A sum of squares for two coupled anharmonic coordinates

(a) A particle in two dimensions has H = −∇² + V with V = x⁴/4 − x²y²/4 + 9y⁴ + 2x² (ħ²/2m = 1). E₀ is its lowest energy. Enclose E₀ between a sum of squares and a Gaussian.
(b) As in (a), with V = x⁴ − x²y²/4 + 9y⁴ + 2x².
(c) As in (a), with V = 9x⁴ − x²y²/4 + 9y⁴ + 2x².

Bounds are rounded outwards (lower ones down, upper ones up). Gaps and percentages come from the rounded numbers as printed.

(a) For any real vector field W, H = ΣAᵢ†Aᵢ + U with Aᵢ = ∂ᵢ + Wᵢ and U = V + div W − |W|². So E₀ ≥ min U.

W = (3x/2, 3y/2) has div W = 3 and |W|² = 9x²/4 + 9y²/4, so
  U = x⁴/4 − x²y²/4 + 9y⁴ − x²/4 − 9y²/4 + 3
    = (1/4)(x² − y²/2 − 1/2)² + (143/16)(y² − 19/143)² + 795/286
and E₀ ≥ 795/286 > 2.77.

W = (3x/2, 2y) has div W = 7/2 and |W|² = 9x²/4 + 4y², so
  U = x⁴/4 − x²y²/4 + 9y⁴ − x²/4 − 4y² + 7/2
    = (1/4)(x² − y²/2 − 1/2)² + (143/16)(y² − 3/13)² + 77/26
and E₀ ≥ 77/26 > 2.96.

Upper bound. Let ψ² be Gaussian with variances (α, β) and mean 0, so that its kinetic energy is 1/(4α) + 1/(4β). Here ⟨V⟩ = 3α²/4 − αβ/4 + 27β² + 2α. With α = 1/3 and β = 1/6, E₀ ≤ (3/4 + 3/2) + (1/12 − 1/72 + 3/4 + 2/3) = 269/72 < 3.74.

So 2.96 ≤ E₀ ≤ 3.74, a gap of 21% of the zero-point energy. Numerically (uncertified) E₀ ≈ 3.689. On the same scale the lower bounds 2.77 and 2.96 miss it by 25% and 20%, and the upper by 1.4%.

(b) W = (5x/3, 5y/3) has div W = 10/3 and |W|² = 25x²/9 + 25y²/9, so
  U = x⁴ − x²y²/4 + 9y⁴ − 7x²/9 − 25y²/9 + 10/3
    = (x² − y²/8 − 7/18)² + (575/64)(y² − 4/25)² + 5978/2025
and E₀ ≥ 5978/2025 > 2.95.

Upper bound. Here ⟨V⟩ = 3α² − αβ/4 + 27β² + 2α. With α = 1/4 and β = 1/6, E₀ ≤ (1 + 3/2) + (3/16 − 1/96 + 3/4 + 1/2) = 377/96 < 3.93.

So 2.95 ≤ E₀ ≤ 3.93, a gap of 25% of the zero-point energy. Numerically (uncertified) E₀ ≈ 3.872. On the same scale the lower bound misses it by 24%, and the upper by 1.5%.

(c) W = (2x, 2y) has div W = 4 and |W|² = 4x² + 4y², so
  U = 9x⁴ − x²y²/4 + 9y⁴ − 2x² − 4y² + 4
    = 9(x² − y²/8 − 1/9)² + (567/64)(y² − 136/567)² + 2x²y² + 1916/567
and E₀ ≥ 1916/567 > 3.37.

Upper bound. Here ⟨V⟩ = 27α² − αβ/4 + 27β² + 2α. With α = 1/6 and β = 1/6, E₀ ≤ (3/2 + 3/2) + (3/4 − 1/144 + 3/4 + 1/3) = 695/144 < 4.83.

So 3.37 ≤ E₀ ≤ 4.83, a gap of 31% of the zero-point energy. Numerically (uncertified) E₀ ≈ 4.738. On the same scale the lower bound misses it by 29%, and the upper by 1.9%.